Ising model on the garnet lattice, with J₁, J₂, J₃, J₄, J₄′ and J₅

The infinite garnet lattice has sites (0,2,−3), (−1,0,−2), (3,0,−2), (0,−2,−1), (2,−3,0), (−2,−1,0), (2,1,0), (−2,3,0), (0,2,1), (−3,0,2), (1,0,2), (0,−2,3), repeated with periods (4,4,4), (4,−4,4) and (−4,4,4), with metric R² = x² + y² + z². Each site has a spin σ = ±1, and H = Σ J σᵢσⱼ, counting each pair once, with couplings labelled by symmetry class.

class | R² | example | pairs per site
1 | 6 | (2,1,0) to (0,2,1) | 2
2 | 14 | (−2,−1,0) to (0,2,1) | 4
3 | 16 | (2,−3,0) to (2,1,0) | 1
4 | 20 | (−2,−1,0) to (2,1,0), ends share no class-1 neighbours | 2
4′ | 20 | (2,1,0) to (−2,3,0), ends share 1 class-1 neighbour | 2
5 | 22 | (−2,3,0) to (1,0,2) | 2

Bound the ground-state energy per site, E₀, for (J₁, J₂, J₃, J₄, J₄′, J₅) = (6, 2, 3, 1, −1, −2), (6, 2, 1, 1, −2, −2), (3, −1, 1, 1, −1, 1) and (8, 3, 6, 2, 4, −3).

With spatial averages C = ⟨σᵢσⱼ⟩, the energy per site is E = 2J₁C₁ + 4J₂C₂ + J₃C₃ + 2J₄C₄ + 2J₄′C₄′ + 2J₅C₅. An inequality that holds in every state of a small cluster can be averaged over all the cluster's symmetry images. That makes it a linear constraint on these moments in any configuration, periodic or not. Below, a, b, c, … are the values on a cluster's sites, in order, and brackets give the classes of their pairs. Each step adds a constraint that the last optimum violates, and minimizes E again. The steps were picked from a wider search, with the final certificate known.

For (6, 2, 3, 1, −1, −2), E = 12C₁ + 8C₂ + 3C₃ + 2C₄ − 2C₄′ − 4C₅. Term by term, E ≥ −31 at the moments (C₁, C₂, C₃, C₄, C₄′, C₅) = (−1, −1, −1, −1, 1, 1).
On the equilateral triangle a (2,1,0), b (0,2,1), c (1,0,2) [all pairs in class 1], ⟨(a+b+c)²⟩ = 3 + 6C₁ ≥ 1, as the sum is odd, so L₁ = 1 + 3C₁ ≥ 0. It was −2 at the last optimum; now linear programming gives E ≥ −23 at (−1/3, −1, −1, −1, 1, 1).
On the triangle a (−2,−1,0), b (0,2,1), c (1,0,2) [bc in class 1; ab, ac in 2], (a+b+c)² ≥ 1 gives L₂ = 1 + C₁ + 2C₂ ≥ 0. It was −4/3; now E ≥ −53/3 at (−1/3, −1/3, −1, −1, 1, 1).
On (2,1,0), (−2,3,0), (1,0,2) [ac in 1; ab in 4′; bc in 5], (a−b+c)² ≥ 1 gives L₃ = 1 + C₁ − C₄′ − C₅ ≥ 0. It was −4/3; now E ≥ −15 at (−1/3, −1/3, −1, −1, −1/3, 1).
On (−2,−1,0), (2,1,0), (−2,3,0) [ac in 3; ab in 4; bc in 4′], (a+b+c)² ≥ 1 gives L₄ = 1 + C₃ + C₄ + C₄′ ≥ 0. It was −4/3; now E ≥ −37/3 at (−1/3, −1/3, −1, −1, 1, −1/3).
On (2,−3,0), (2,1,0), (1,0,2) [bc in 1; ac in 2; ab in 3], (a+b+c)² ≥ 1 gives L₅ = 1 + C₁ + C₂ + C₃ ≥ 0. It was −2/3; now E ≥ −35/3 at (−1/3, −1/3, −1/3, −1, 1/3, 1/3).
On a (−1,0,−2), b (−2,−1,0), c (2,1,0), d (−2,3,0), e (0,2,1) [ab, ce, de in 1; ac, ad, ae, be in 2; bd in 3; bc in 4; cd in 4′], ⟨(a+b+c+d+e)²⟩ = 5 + 6C₁ + 8C₂ + 2C₃ + 2C₄ + 2C₄′ ≥ 1, so L₆ = 2 + 3C₁ + 4C₂ + C₃ + C₄ + C₄′ ≥ 0. It was −4/3; now E ≥ −28/3 at (−1/3, 0, −2/3, −1, 2/3, 0).
On a (−1,0,−2), b (−2,−1,0), c (2,1,0), d (0,2,1), e (1,0,2) [ab, cd, ce, de in 1; ac, ad, bd, be in 2; ae, bc in 4], ⟨(a+b+c+d+e)²⟩ = 5 + 8C₁ + 8C₂ + 4C₄ ≥ 1, so L₇ = 1 + 2C₁ + 2C₂ + C₄ ≥ 0. It was −2/3, but (−1/3, 0, −2/3, −1/3, 0, 2/3) still reaches −28/3.
On (−2,−1,0), (−2,3,0), (1,0,2) [ac in 2; ab in 3; bc in 5], (a+b−c)² ≥ 1 gives L₈ = 1 − C₂ + C₃ − C₅ ≥ 0. It was −1/3; now E ≥ −83/9 at (−1/3, −1/9, −5/9, −1/9, 1/9, 5/9).
The certificate is E + 83/9 = (5/9)L₁ + (11/3)L₃ + L₅ + (5/3)L₆ + (1/3)L₇ + (1/3)L₈, in which no term is negative. From above, a search of periodic cells suggests σ = −1 only at (0,2,−7), (0,−2,−5), (2,−1,−4), (0,2,−3), (3,0,−2), (4,2,−1), (−2,−1,0), (2,5,0), (0,2,1), (1,0,2), (−1,4,2), (4,2,3), (2,−1,4), (−2,5,4), (−1,0,6), (1,4,6), (2,1,8), (1,0,10), with periods (8,0,0), (0,8,0), (4,4,12) (36-site cell). Per cell 48 of 72, 80 of 144, 28 of 36, 40 of 72, 32 of 72 and 16 of 72 pairs are antiparallel, which matches the optimum, so E₀ = −83/9.
Relative to the ordering energy (a uniformly random configuration’s energy minus this one’s), 83/9, the gap went 236%, 149%, 92%, 63%, 34%, 27%, 1.2%, 1.2%, 0, and dropping one constraint reopens it to 12% (L₁), 41% (L₃), 4.8% (L₅), 12% (L₆), 1.2% (L₇) or 1.2% (L₈). For general couplings the multipliers are (6J₁ − 8J₂ − J₃ − 4J₄ + 4J₄′ + 2J₅)/9 on L₁, (4J₂ − J₃ − 4J₄ − 2J₄′ − 4J₅)/3 on L₃, J₃ − 2J₄′ + 2J₅ on L₅, (4J₂ − J₃ − 4J₄ + 4J₄′ − 4J₅)/3 on L₆, (J₃ + 10J₄ + 4J₅ − 4J₂ − 4J₄′)/3 on L₇ and (J₃ + 4J₄ + 2J₄′ − 4J₂ − 2J₅)/3 on L₈. Varying J₃ alone, the proof holds for 2 ≤ J₃ ≤ 8. Above 8 the structure is beaten by σ = −1 only at (−1,0,−2), (0,−2,−1), (−2,−1,0), (2,5,0), (5,0,2), (0,2,5), with periods (4,4,4), (4,−4,4), (−4,4,4) (12-site cell), with moments (1, −1, −1, −1, 1, 1).

For (6, 2, 1, 1, −2, −2), E = 12C₁ + 8C₂ + C₃ + 2C₄ − 4C₄′ − 4C₅. With L₁ to L₈, E ≥ −9 at (−1/3, −1/3, −1/3, 1/3, 1, −1/3).
On a (−2,−1,0), b (−2,3,0), c (0,2,1), d (−3,0,2), e (1,0,2) [ad, bc, ce in 1; ac, ae, bd, cd in 2; ab, de in 3; be in 5], ⟨(a+b+c+d+e)²⟩ = 5 + 6C₁ + 8C₂ + 4C₃ + 2C₅ ≥ 1, so L₉ = 2 + 3C₁ + 4C₂ + 2C₃ + C₅ ≥ 0. It was −4/3; now E ≥ −79/9 at (−1/3, −1/3, −1/9, 1/3, 1/9, 5/9).
On a (3,0,−2), b (0,−2,−1), c (2,−3,0), d (2,1,0), e (1,0,2) [ad, bc, de in 1; ab, ac, bd, be, ce in 2; cd in 3; ae in 4′], ⟨(a+b+c+d+e)²⟩ = 5 + 6C₁ + 10C₂ + 2C₃ + 2C₄′ ≥ 1, so L₁₀ = 2 + 3C₁ + 5C₂ + C₃ + C₄′ ≥ 0. It was −2/3; now E ≥ −77/9 at (−1/3, −1/3, 1/9, 1/3, 5/9, 1/9).
The certificate is E + 77/9 = (7/18)L₁ + (1/2)L₂ + (13/3)L₃ + 2L₇ + (1/3)L₉ + (1/3)L₁₀. Take σ = −1 only at (1,0,−6), (−2,1,−4), (2,3,−4), (−1,0,−2), (3,0,−2), (1,4,−2), (0,−2,−1), (4,−2,1), (0,2,1), (5,0,2), (3,4,2), (0,−2,3), (4,2,3), (0,2,5), (−1,0,6), (3,0,6), (1,4,6), (1,0,10), with periods (8,0,0), (0,8,0), (4,4,12) (36-site cell). Per cell 48 of 72, 96 of 144, 16 of 36, 24 of 72, 16 of 72 and 32 of 72 pairs are antiparallel, which matches the optimum, so E₀ = −77/9.
Relative to the ordering energy, 77/9, the gap went 5.2%, 2.6%, 0, and dropping one constraint reopens it to 9.1% (L₁), 2.6% (L₂), 68% (L₃), 29% (L₇), 5.2% (L₉) or 2.6% (L₁₀). The simpler choice of σ = −1 only at (0,−2,−1), (−2,−1,0), (2,5,0), (0,2,1), (0,−2,3), (0,2,5), with periods (4,4,4), (4,−4,4), (−4,4,4) (12-site cell) has moments (−1/3, −1/3, 1/3, 1/3, 1, −1/3), so the certificate's nonzero term is L₁₀ = 2/3, and it lies (1/3)·(2/3) = 2/9 above the lower bound.

For (3, −1, 1, 1, −1, 1), E = 6C₁ − 4C₂ + C₃ + 2C₄ − 2C₄′ + 2C₅. With L₁ to L₁₀, E ≥ −13 at (−1/3, 1, −1, −1, 1, −1).
On the sites of L₂, (b+c−a)² ≥ 1 gives L₁₁ = 1 + C₁ − 2C₂ ≥ 0. It was −4/3; now E ≥ −10 at (−1/3, 1/3, −2/3, −1, 1, −1).
On the sites of L₃, (b+c−a)² ≥ 1 gives L₁₂ = 1 − C₁ − C₄′ + C₅ ≥ 0. It was −2/3; now E ≥ −9 at (−1/3, 1/3, −1, −1, 1, −1/3).
The certificate is E + 9 = 2L₁ + 2L₁₁ + 2L₁₂ + (1 + C₃) + 2(1 + C₄). Take σ = −1 only at (3,0,−2), (0,−2,−1), (−2,−1,0), (2,5,0), (1,0,2), (0,2,5), with periods (4,4,4), (4,−4,4), (−4,4,4) (12-site cell). Per cell 16 of 24, 16 of 48, 12 of 12, 24 of 24, 0 of 24 and 16 of 24 pairs are antiparallel, which matches the optimum, so E₀ = −9.
Relative to the ordering energy, 9, the gap went 44%, 11%, 0, and dropping one constraint reopens it to 26% (L₁₁) or 11% (L₁₂). Dropping just L₁ costs nothing. For general couplings the multipliers are (2J₁ + 2J₂ + 2J₅)/3 on L₁, −2J₂ on L₁₁, 2J₅ on L₁₂, J₃ on (1 + C₃), 2J₄ on (1 + C₄) and −2J₄′ − 2J₅ on (1 − C₄′). Varying J₂ alone, the proof holds for −4 ≤ J₂ ≤ 0.

For (8, 3, 6, 2, 4, −3), E = 16C₁ + 12C₂ + 6C₃ + 4C₄ + 8C₄′ − 6C₅. With L₁ to L₁₂, E ≥ −58/3 at (−1/3, 0, 0, 0, −1, 1).
On (2,1,0), (−2,3,0), (0,2,1) [ac, bc in 1; ab in 4′], (a+b+c)² ≥ 1 gives L₁₃ = 1 + 2C₁ + C₄′ ≥ 0. It was −2/3; now E ≥ −120/7 at (−1/7, −1/7, −1/7, −1/7, −5/7, 1).
On a (0,2,−3), b (−1,0,−2), c (3,0,−2), d (1,4,−2), e (0,−2,−1), f (4,2,−1), g (2,−3,0), k (2,1,0), l (2,5,0), m (4,−2,1), o (0,2,1), p (1,0,2), r (5,0,2), s (3,4,2), t (4,2,3), add these lines, whose means follow the arrows:
  ab + ck + dl + eg + fk + gm + ko + kp + ls + rt → 10C₁
  ak + bk + ce + cm + df + dk + do + ek + ep + fs + km + kr + ks + kt + mp + os → 16C₂
  ao + bc + ft + pr → 4C₃
  af + bp + cr + ot → 4C₄
  ae + bd + cp + ds + em + fo + mt + rs → 8C₄′
  −(al + bg + gr + lt) − 2(co + fp) → −8C₅
Over 2¹⁵ states the least sum is −14, so L₁₄ = 7 + 5C₁ + 8C₂ + 2C₃ + 2C₄ + 4C₄′ − 4C₅ ≥ 0. It was −16/7; now E ≥ −46/3 at (−1/3, 0, −1/3, −1/3, −1/3, 2/3).
On the sites of L₁₄, add:
  2(ab + ck + fk + ko + kp + rt) + ad + be + dl + eg + gm + ls + mr + st − (cf + op) → 18C₁
  2(dk + ek + km + ks) + ak + bk + ce + cm + df + do + ep + fs + kr + kt + mp + os − (cg + fl + gp + lo) → 16C₂
  3(ao + bc + ft + pr) + 2(gk + kl) → 16C₃
  af + bp + cd + cr + eo + fm + ot + ps → 8C₄
  3(cp + fo) + 2(ae + bd + mt + rs) + ds + em → 16C₄′
  −2(al + bg + co + fp + gr + lt) → −12C₅
Over 2¹⁵ states the least sum is −26, so L₁₅ = 13 + 9C₁ + 8C₂ + 8C₃ + 4C₄ + 8C₄′ − 6C₅ ≥ 0. It was −2/3; now E ≥ −15 at (−1/3, −1/14, −13/42, −1/14, −1/3, 2/3).
On the sites of L₁₄, add:
  4(ab + rt) + 2(ad + be + ck + fk + ko + kp + mr + st) → 24C₁
  2(ac + ak + bk + bo + ce + cm + df + dk + do + ek + ep + fr + fs + km + kr + ks + kt + mp + os + pt) − (cg + fl + gp + lo) → 36C₂
  3(ao + bc + ft + pr) → 12C₃
  2(af + bp + cr + ot) + cd + eo + fm + ps → 12C₄
  3(cp + fo) + 2(ae + bd + ds + em + mt + rs) → 18C₄′
  −2(al + bg + gr + lt) → −8C₅
  ap + bf + ct + or − (cl + fg + go + lp) → 0, in a further class 6, with R² = 30
  as + bm + dt + er − (ag + bl + gt + lr) → 0, in a further class 8, with R² = 38
Over 2¹⁵ states the least sum is −26, so L₁₆ = 13 + 12C₁ + 18C₂ + 6C₃ + 6C₄ + 9C₄′ − 4C₅ ≥ 0. It was −5/21; now E ≥ −2380/159 at (−1/3, −11/159, −17/53, −1/159, −1/3, 37/53).
On the sites of L₁₄, add:
  3(ab + ck + fk + ko + kp + rt) + 2(dl + eg + gm + ls) + ad + be + cf + mr + op + st → 32C₁
  3(dk + ek + km + ks) + 2(ac + ak + bk + bo + ce + cm + df + do + ep + fr + fs + kr + kt + mp + os + pt) + cg + fl + gp + lo → 48C₂
  2(ao + bc + ft + gk + kl + pr) → 12C₃
  cd + eo + fm + ps → 4C₄
  3(ae + bd + mt + rs) + 2(cp + ds + em + fo) → 20C₄′
  −3(al + bg + gr + lt) → −12C₅
  2(ap + bf + ct + or) − 2(cl + fg + go + lp) → 0, in class 6
Over 2¹⁵ states the least sum is −32, so L₁₇ = 8 + 8C₁ + 12C₂ + 3C₃ + C₄ + 5C₄′ − 3C₅ ≥ 0. It was −12/53; now E ≥ −314/21 at (−1/3, −1/21, −2/7, −2/21, −1/3, 5/7).
The certificate is E + 314/21 = (85/42)L₁ + (3/14)L₁₃ + (17/28)L₁₄ + (13/28)L₁₅ + (1/7)L₁₆ + (1/14)L₁₇. Take σ = −1 only where x − 2y + z ≡ 0, 5, 7, 9, 11 mod 16 (24-site cell). Per cell 32 of 48, 48 of 96, 16 of 24, 24 of 48, 32 of 48 and 8 of 48 pairs are antiparallel, and the moments are (−1/3, 0, −1/3, 0, −1/3, 2/3), so −314/21 ≤ E₀ ≤ −14. The gap, (17/28)·(2/3) + (13/28)·(2/3) + (1/7)·(4/3) + (1/14)·(2/3) = 20/21, comes from L₁₄ = 2/3, L₁₅ = 2/3, L₁₆ = 4/3 and L₁₇ = 2/3. The search did not close it.
Relative to the ordering energy, 14, the gap went 38%, 22%, 9.5%, 7.1%, 6.9%, 6.8%, and dropping one constraint widens it to 9.3% (L₁), 7.8% (L₁₃), 10% (L₁₄), 7.4% (L₁₅), 7.1% (L₁₆) or 6.9% (L₁₇). The simpler choice of σ = −1 only at (3,0,−2), (0,−2,−1), (−2,−1,0), (2,1,0), (0,2,1), (5,0,2), with periods (4,4,4), (4,−4,4), (−4,4,4) (12-site cell) has moments (0, 0, −1, 1, −1, 0), so the certificate's nonzero terms are L₁ = 1, L₁₄ = 3, L₁₅ = 1, L₁₆ = 4 and L₁₇ = 1, and it lies (85/42)·1 + (17/28)·3 + (13/28)·1 + (1/7)·4 + (1/14)·1 = 104/21 above the lower bound.

The searches whose results were kept took 2 s.